Three protons and three neutrons in the 0f7/2 shell with a schematic force: bounds on the lowest I = 1, T = 0 level

Three protons and three neutrons occupy one j = 7/2 orbit, a finite basis of 16 states. In MeV,
H = 3 n₀ − n₁ − n₃ − 2 n₄ + 3 n₆ + 2 n₇,
where n_J counts the pairs of angular momentum J = 0, …, 7 (isospin 1 for even J, 0 for odd). Bound E, the lowest of the seven levels with total spin I = 1 and isospin T = 0.

Bounds are rounded outwards (lower ones down, upper ones up), and the certificate's collected terms down. Gaps and percentages come from the printed numbers.

⟨H⟩ depends only on the mean n_J ≥ 0, so minimizing it under any conditions that every state obeys bounds E from below. There are 6·5/2 = 15 pairs, so E ≥ 15·(−2) = −30. Written as a sum over pairs, T² fixes Y = n₀ + n₂ + n₄ + n₆ at T(T + 1)/2 + 3·6·4/8 = 9. Likewise I² fixes X = 2 n₁ + 6 n₂ + 12 n₃ + 20 n₄ + 30 n₅ + 42 n₆ + 56 n₇ at I(I + 1) + 6·4·j(j + 1) = 2 + 378 = 380. These sum rules give −16.47, at n₄ = 9, n₅ = 68/13 and n₇ = 10/13.

The square of the rank-k multipole operator (k = 2, …, 7) can't be negative. Recoupled into pairs, it is G_k = 6 + 2 Σ R_k(J) n_J ≥ 0, with R_k(J) = −8(−1)^J{7/2 7/2 J; 7/2 7/2 k} (a 6j symbol). The isovector one (k ≥ 1) is G′_k = 18 + 2 (Σ_(J even) − 3 Σ_(J odd)) R_k(J) n_J ≥ 0. The SO(5) quasi-spin Casimir gives n₀ = [(6 − v)(16 − v)/4 + t(t + 1)]/8 at seniority v and reduced isospin t. State counting allows (v, t) = (2, 0), (4, 1) and (6, 0), with n₀ = 7/4, 1 and 0, so n₀ ≤ 7/4.

Of these 14 inequalities the minimum violates two. Each step imposes the violated one that raises the bound most. Bounds come from the unrounded minima.
1. G₂ = 6 + (210 n₀ + 170 n₁ + 98 n₂ + 10 n₃ − 70 n₄ − 110 n₅ − 70 n₆ + 98 n₇)/105 is −4.76 there. Imposing G₂ ≥ 0 gives E ≥ −15.74, at n₃ = 125/66, n₄ = 9, n₅ = 79/39 and n₇ ≈ 2.08. In its place, G′₅ (which was −1.5) would give −16.31.
2. G₅ = 6 − (6006 n₀ + 286 n₁ − 3146 n₂ + 78 n₃ + 2678 n₄ − 2178 n₅ + 742 n₆ − 98 n₇)/3003 is −0.538 there. Imposing G₅ ≥ 0 gives E ≥ −15.45, at n₁ ≈ 0.687, n₃ ≈ 0.582, n₄ = 9, n₅ ≈ 2.82 and n₇ ≈ 1.91.
Now all 14 hold. For a certificate, subtract the conditions with rounded multipliers, collect terms, and give all 15 pairs the lowest coefficient:
H ≥ H − 0.415 G₂ − 0.536 G₅ + 0.696 (Y − 9) − 0.0596 (X − 380)
≥ 10.6780 + 3.9380 n₀ − 1.7401 n₁ − 0.6105 n₂ − 1.7409 n₃ − 1.7414 n₄ − 1.7420 n₅ + 1.6019 n₆ − 1.7425 n₇
≥ 10.6780 − 15·1.7425 ≥ −15.46. The unrounded certificate, which isn't printed, proves the stronger −15.45.
Leaving out one group at a time, the linear program falls to −16.31 without the even-rank G_k and to −15.74 without the odd-rank G_k, and can spare seniority or the G′_k.

Trial states in this sector bound E from above. One of greatest G₂, with n_J ≈ 0.70, 1.21, 3.96, 1.19, 1.29, 0.61, 3.05, 2.98, gives E ≤ 12.25. The best I = 1, T = 0 vector in 250 determinants (20 ms), with n_J ≈ 0.01, 0.12, 1.92, 1.78, 6.57, 1.34, 0.50, 2.75, gives E ≤ −7.99. The best vector's excess of 7.47 MeV over −15.46 comes from the certificate's terms (multiplier times value in the unrounded state), led by 1.132·1.92 for n₂ (29%), 0.415·4.64 for G₂ (26%), 3.3444·0.499 for n₆ (22%) and 0.536·3.02 for G₅ (22%).

For O of the form a†a†a† (T1) or a†a†a (T2), the three-body terms of O†O + OO† ≥ 0 cancel, which leaves 37 matrix conditions on the n_J, of size ≤ 8. Step 2 violates ten, above all T2 at rank 11/2 and isospin 1/2. That one implies −57 n₀ + 46 n₁ + 128 n₂ + 36 n₃ − 50 n₄ + 30 n₅ + 6 n₆ + 46 n₇ ≥ 0, where step 2 has −225, and this cut alone gives −12.17. With all 37, a minimum (uncertified) has n_J ≈ 0.00, 0.00, 1.32, 1.37, 7.68, 2.20, 0.00, 2.43.
conditions | E ≥ | gap | time
sum rules | −16.47 | 45% | <1 ms
linear program | −15.45 | 39% | 2 ms
+ T1 | −14.25 | 33% | 30 ms
+ T2 | −11.87 | 20% | 60 ms
Gaps to the upper bound are shares of the 19.04 MeV of binding below 11.05, the mean energy of all T = 0 states. So −11.87 ≤ E ≤ −7.99 MeV, with the lower bound from the T2 row, whose own certificate isn't printed.

Nearby spins have these numbers of levels, two lower bounds and upper bound.
I | levels | linear program | + T1, T2 | E ≤
1 | 7 | −15.45 | −11.87 | −7.99
2 | 4 | −15.21 | −11.62 | 1.24
3 | 12 | −14.85 | −11.07 | −7.27
4 | 8 | −14.38 | −10.11 | −2.77
5 | 12 | −13.78 | −8.72 | −3.49
6 | 9 | −13.07 | −7.03 | −3.42
7 | 11 | −11.61 | −4.96 | 0.61
8 | 6 | −8.62 | −2.57 | 5.37
The lowest T = 0 level lies at or below −7.99. Run on all 14 possible spins, listed or not, the linear program leaves I ≤ 8 for it, the least bound among the rest being −5.26 at I = 9. Adding T1 and T2 leaves I ≤ 5, the least bound among the rest being −7.03 at I = 6.